Inner projections for two electrons on a 3-sphere, with truncated Coulomb repulsion

Two electrons on the surface of a 3-sphere in ℝ⁴ have H = −½(∇₁² + ∇₂²) + V, with V = 5/(0.5 + r) along the chord r, for unit radius. E is the lowest level of symmetry ¹D°, whose states are functions of r times (x₁y₂ − x₂y₁)(z₁ − z₂) + (x₁z₂ − x₂z₁)(y₁ − y₂).

Bounds are rounded outwards (lower ones down, upper ones up). Gaps come from the printed numbers.

Write the state as f(r) times the free state with orbital momenta 1 and 2. On f, H = 11/2 + K + V, and means ⟨…⟩ have the weight r⁶(4 − r²)^(3/2) on [0, 2]. Here Krᵏ = ¼k(k + 10) rᵏ − k(k + 5) rᵏ⁻², so Kr² = −14 + 6r² and Kr³ = −24r + (39/4)r³. Its levels are 0, 6, 14, … ⟨Krᵏ⟩ = 0 and ⟨r⟩ = μ = (16384/3465)/π ≈ 1.505105 give ⟨r²⟩ = 7/3, ⟨r³⟩ = (32/13)μ, ⟨r⁴⟩ = 6, ⟨r⁵⟩ = (256/39)μ, ⟨r⁶⟩ = 33/2 and ⟨r⁷⟩ = (4096/221)μ.

Schwarz's inequality gives V ≥ |g⟩⟨g|/⟨g²/V⟩ for any g. Choosing g = (K − ε)f makes this weaker repulsion solvable: it lifts as many of K's levels above ε as the quadratic form G = ⟨fg⟩ + ⟨g²/V⟩ has negative directions. Try f = 1, with Kf = 0 and 1/V = (0.5 + r)/5:
⟨(0.5 + r)f²⟩ = ⟨1/2 + r⟩ = 1/2 + μ.
So G ≈ 0.40102ε² − ε, negative from 0 to 2.494. Hence E − 11/2 ≥ 2.493.

At ε = 2.52, one level must be lifted:
f = 1 + 0.2r² − 0.043r³
g = −5.32 + 1.032r + 0.696r² − 0.31089r³
⟨fg⟩ ≈ ⟨−5.32 + 1.032r − 0.368r² + 0.12427r³ + 0.094824r⁴ − 0.092106r⁵ + 0.01336827r⁶⟩ ≈ −4.28545
⟨g²/V⟩ ≈ ⟨2.83024 + 4.562432r − 2.830138r² − 0.7936418r³ + 0.9331566r⁴ − 0.07472808r⁵ − 0.07688652r⁶ + 0.01933052r⁷⟩ ≈ 4.28444.
G ≈ −0.00101 < 0, so E − 11/2 ≥ 2.52. Bazley's projection on 1, 2, 4, 8 and 16 of K's eigenfunctions gives 2.493, 2.5187, 2.520688, 2.5207637 and 2.520765012.

Building f from the first n of 1, r², r³, …, with Rayleigh–Ritz in the same, encloses E − 11/2. Gaps are relative to V's shift of this level, about 2.52.
n | lower | upper | gap | time
2 | 2.5187 | 2.5213 | 0.10% | 10 ms
3 | 2.52061 | 2.52079 | 0.0071% | 10 ms
4 | 2.520751 | 2.520767 | 0.00063% | 20 ms
6 | 2.52076488 | 2.52076503 | 6.0×10⁻⁶% | 20 ms
8 | 2.5207650196 | 2.5207650215 | 7.5×10⁻⁸% | 40 ms
So 8.0207650196 ≤ E ≤ 8.0207650215.